One qubit and two modes with longitudinal and anisotropic coupling

With Pauli matrices X, Y, Z and untruncated oscillators a and b, in units of a's quantum,
H = 0.5Z + a†a + 0.5b†b + 0.6Z(a + a†) + [(0.8X − 0.4iY)b† + h.c.].
Bound the ground energy E from below, by sums of squares and by constraints on the ground state's moments.

Bounds are rounded outwards (lower ones down, upper ones up). Gaps and percentages come from the printed numbers, unless stated otherwise.

H is real and commutes with Z(−1)^(b†b). A Ritz state with up to 16 quanta gives E ≤ −1.42674, which is S ≈ 0.927 below the uncoupled level at −0.500. Dropping the squares A†A with A = 0.6Z + a and 0.5A†A with A = 1.6X − 0.8iY + b leaves −1.96 − 0.78Z, so E ≥ −2.7400, a gap of 1.4 S.

Any other squares A†A may be dropped too, if what remains acts on the qubit alone. Letting A combine a, a†, b, b† and qubit operators of the same symmetry gives −2.0748, closing 51% of that gap. Further terms in A, the best pair first, with the runners-up in brackets:
Zb and Zb†: −1.7671, 74% closed (in their place, the pair with iYb would reach about −1.7809 and that with iYa −1.7809).
Xa and Xa†: −1.4852, 96% closed (in their place, the pair with iYa would reach about −1.4852 and that with iYb −1.5289).
iYa and iYa†: −1.4795, 96% closed (in their place, the pair with Za would reach about −1.4852 and that with Xb −1.4852).

Pruned and rounded, such a certificate is H = R + Σ Qᵢⱼvᵢ†vⱼ, with Q positive semidefinite and given by its lower triangle:
v = (X, iY, b, b†, Xa, Xa†, Zb, Zb†),
Q = [0.074; −0.21, 1.285; 0.072, −0.184, 0.095; −0.048, 0.173, −0.057, 0.039; −0.053, −0.358, 0.036, −0.043, 0.947; 0.053, −0.242, 0.043, −0.036, 0, 0.053; −0.085, 0.584, −0.04, 0.058, −0.035, −0.115, 0.317; −0.042, 0.192, −0.058, 0.04, −0.115, −0.035, 0.057, 0.049].
Expanding reproduces H's terms with oscillators, for example:
Za: 0.358 + 0.242 = 0.6
Xb: 0.072 − 0.048 + 0.584 + 0.192 = 0.8
iYb: 0.085 − 0.042 + 0.184 + 0.173 = 0.4
a†a: 0.947 + 0.053 = 1
b†b: 0.095 + 0.039 + 0.317 + 0.049 = 0.5
a: −0.053 + 0.053 = 0
b²: −0.057 + 0.057 = 0
Xab: 0.043 − 0.043 = 0
Xb†a: 0.036 − 0.036 = 0
iYab: −0.115 + 0.115 = 0
What remains is R = −1.5, so E ≥ −1.5. This short version closes 94% of the first gap.

Allowing every A that is linear in the oscillators is the same as minimizing ⟨H⟩ over moments of degree 2 with all ⟨A†A⟩ ≥ 0, and gives −1.4795. An eigenstate also has ⟨[H, O]⟩ = 0, which that optimum violates. For example, with shares from unrounded bounds:
[H, Xb] = −0.8 − 0.4Z − 0.5Xb + iYb + 1.2i(Yab + Ya†b) + 0.8(Zb² − Zb†b) has the mean 0.26. Imposed alone, it closes 40% of what is left.
[H, iYb] = −0.4 − 0.8Z + Xb − 0.5iYb + 1.2(Xab + Xa†b) − 1.6(Zb² + Zb†b) has the mean −0.21. Imposed alone, it closes 1.5% of what is left.
[H, Za] = −0.6 − Za − 0.8(Xab − Xb†a) − 1.6i(Yab + Yb†a) has the mean 0.032. Imposed alone, it closes under 1% of what is left.
A ground state has ⟨O†[H, O]⟩ ≥ 0 as well, since O cannot lower its energy. The cases that limit the fourth moments are
O = a²: ⟨1.2Za†²a + 2a†²a²⟩ ≤ 0.
O = ab: ⟨0.8Xa†b†a − 0.4iYa†b†a + 0.6Za†b†b + 1.5a†b†ab⟩ ≤ 0.
O = b²: ⟨1.6Xb†²b − 0.8iYb†²b + b†²b²⟩ ≤ 0.

In the table O runs over the products whose commutator fits the degree, and ⟨Oᵢ†[H, Oⱼ]⟩ is a positive matrix.
constraints | moments | lower bound | gap/S | time
degree 2: squares | 17 | −1.4795 | 0.057 | 9 ms
and [H, O] | 17 | −1.4560 | 0.032 | 9 ms
and O†[H, O] | 17 | −1.4557 | 0.031 | 20 ms
degree 4: squares alone | 75 | −1.4795 | 0.057 | 40 ms
and O†[H, O] for O = a², ab, b² | 75 | −1.4377 | 0.012 | 30 ms
and [H, O] | 75 | −1.4297 | 0.0032 | 30 ms
and O†[H, O] | 75 | −1.42705 | 3.3e-4 | 50 ms
Squares of degree 4 alone gain nothing, as their quartic terms cannot cancel. The solver's residuals are bounded with the ground state's ‖aᵏψ‖ ≤ 0.6ᵏ and ‖bᵏψ‖ ≤ 2.4ᵏ, which follow from taking those powers for O. Maximizing ⟨H⟩ under the last row's constraints gives E ≤ −1.4181 with no trial state.

With ⟨H⟩ held below the Ritz bound, the sixth row encloses these moments of the equal mixture of ground states:
moment | first row's optimum (uncertified) | proved
⟨Z⟩ | −0.127 | [−0.22, −0.18]
⟨Za⟩ | −0.134 | [−0.15, −0.13]
⟨Xb⟩ | −1.437 | [−1.41, −1.34]
⟨iYb⟩ | −0.151 | [−0.10, −0.06]
⟨a²⟩ | 0.081 | [0.082, 0.090]
⟨a†a⟩ | 0.029 | [0.032, 0.038]
⟨b†b⟩ | 2.272 | [2.07, 2.24]